Two coupled potential curves

(a) A particle on the line with two internal states has H = −d²/dx² + [[V₁, C], [C, V₂]] (ħ²/2m = 1), with V₁ = x² + x, V₂ = x² − 2x and C = 3. Enclose its lowest energy E₀.
(b) As in (a), with V₁ = x² + 4x.

Bounds are rounded outwards (lower ones down, upper ones up). Gaps and percentages come from the rounded numbers as printed.

(a) Each channel obeys −d²/dx² ≥ W′ − W² with a W of its own. So with Uᵢ = Vᵢ + Wᵢ′ − Wᵢ², H ≥ E if U₁ > E and (U₁ − E)(U₂ − E) ≥ C² everywhere.

The uncoupled oscillators' W₁ = x + 1/2 and W₂ = x − 1 give the constants 3/4 and 0, so E₀ ≥ 3/8 − √((3/8)² + 9) = 3/8 − 3√65/8 > −2.6484.

Take W₁ = W₂ = 4x/5 − 3/10, and E = −37/16. Then
  U₁ − E = 9x²/25 + 37x/25 + 1209/400 = (9/25)(x + 37/18)² + 1081/720
  U₂ − E = 9x²/25 − 38x/25 + 1209/400
  (U₁ − E)(U₂ − E) − C² = 81x⁴/625 − 9x³/625 − 367x²/5000 − 1209x/10000 + 21681/160000 = (81/625)(x² − x/18 − 2/3)² + (99/1000)(x − 29/44)² + 2457/70400
so E₀ ≥ −37/16 = −2.3125.

Take W₁ = 7x/8 − 1/8 and W₂ = 7x/8 − 1/2, and E = −34/15. Then
  U₁ − E = 15x²/64 + 39x/32 + 3001/960 = (15/64)(x + 13/5)² + 37/24
  U₂ − E = 15x²/64 − 9x/8 + 347/120
  (U₁ − E)(U₂ − E) − C² = 225x⁴/4096 + 45x³/2048 + 161x²/4096 + 19x/2560 + 4547/115200 = (225/4096)(x² + x/5)² + (19/512)(x + 1/10)² + 18017/460800
so E₀ ≥ −34/15 > −2.2667.

Upper bound. Put exp(−a(x − bᵢ)²/2) in channel i, with overlap exp(−a(b₁ − b₂)²/4). For a = 7/8, b₁ = 9/64 and b₂ = 9/16, the channels' energies are 7/16 + 4/7 + 657/4096 = 33527/28672 and 7/16 + 4/7 − 207/256 = 359/1792, and their coupling is 3e^(−5103/131072). So E₀ ≤ 39271/57344 − √((3969/8192)² + 9e^(−5103/65536)) < −2.2410.

So −2.2667 ≤ E₀ ≤ −2.2410, a gap of 3.0% of the height above the lower adiabatic curve's minimum (0.858). Numerically (uncertified) E₀ ≈ −2.24160. On the same scale the lower bounds −2.6484, −2.3125 and −2.2667 miss it by 47%, 8.3% and 2.9%, and the upper by 0.070%.

(b) The uncoupled oscillators' W₁ = x + 2 and W₂ = x − 1 give the constants −3 and 0, so E₀ ≥ −3/2 − √((3/2)² + 9) = −3/2 − 3√5/2 > −4.8542.

Take W₁ = W₂ = x/2 + 1, and E = −13/3. Then
  U₁ − E = 3x²/4 + 3x + 23/6 = (3/4)(x + 2)² + 5/6
  U₂ − E = 3x²/4 − 3x + 23/6
  (U₁ − E)(U₂ − E) − C² = 9x⁴/16 − 13x²/4 + 205/36 = (9/16)(x² − 26/9)² + 1
so E₀ ≥ −13/3 > −4.3334.

Take W₁ = 9x/10 + 8/5 and W₂ = 2x/5 + 1/5, and E = −39/10. Then
  U₁ − E = 19x²/100 + 28x/25 + 56/25 = (7/50)(x + 4)² + x²/20
  U₂ − E = 21x²/25 − 54x/25 + 213/50
  (U₁ − E)(U₂ − E) − C² = 399x⁴/2500 + 663x³/1250 + 1359x²/5000 − 42x/625 + 339/625 = (x + 2)²[(837/8500)(x − 17/31)² + 1299x²/21250] + (5547/155000)(x + 148/43)²
so E₀ ≥ −39/10 = −3.9.

For a = 7/8, b₁ = −7/4 and b₂ = −9/8, the channels' energies are 7/16 + 4/7 − 63/16 = −41/14 and 7/16 + 4/7 + 225/64 = 2027/448, and their coupling is 3e^(−175/2048). So E₀ ≤ 715/896 − √((477/128)² + 9e^(−175/1024)) < −3.8359.

So −3.9000 ≤ E₀ ≤ −3.8359, a gap of 7.2% of the height above the lower adiabatic curve's minimum (0.894). Numerically (uncertified) E₀ ≈ −3.84321. On the same scale the lower bounds −4.8542, −4.3334 and −3.9000 miss it by 113%, 55% and 6.4%, and the upper by 0.82%.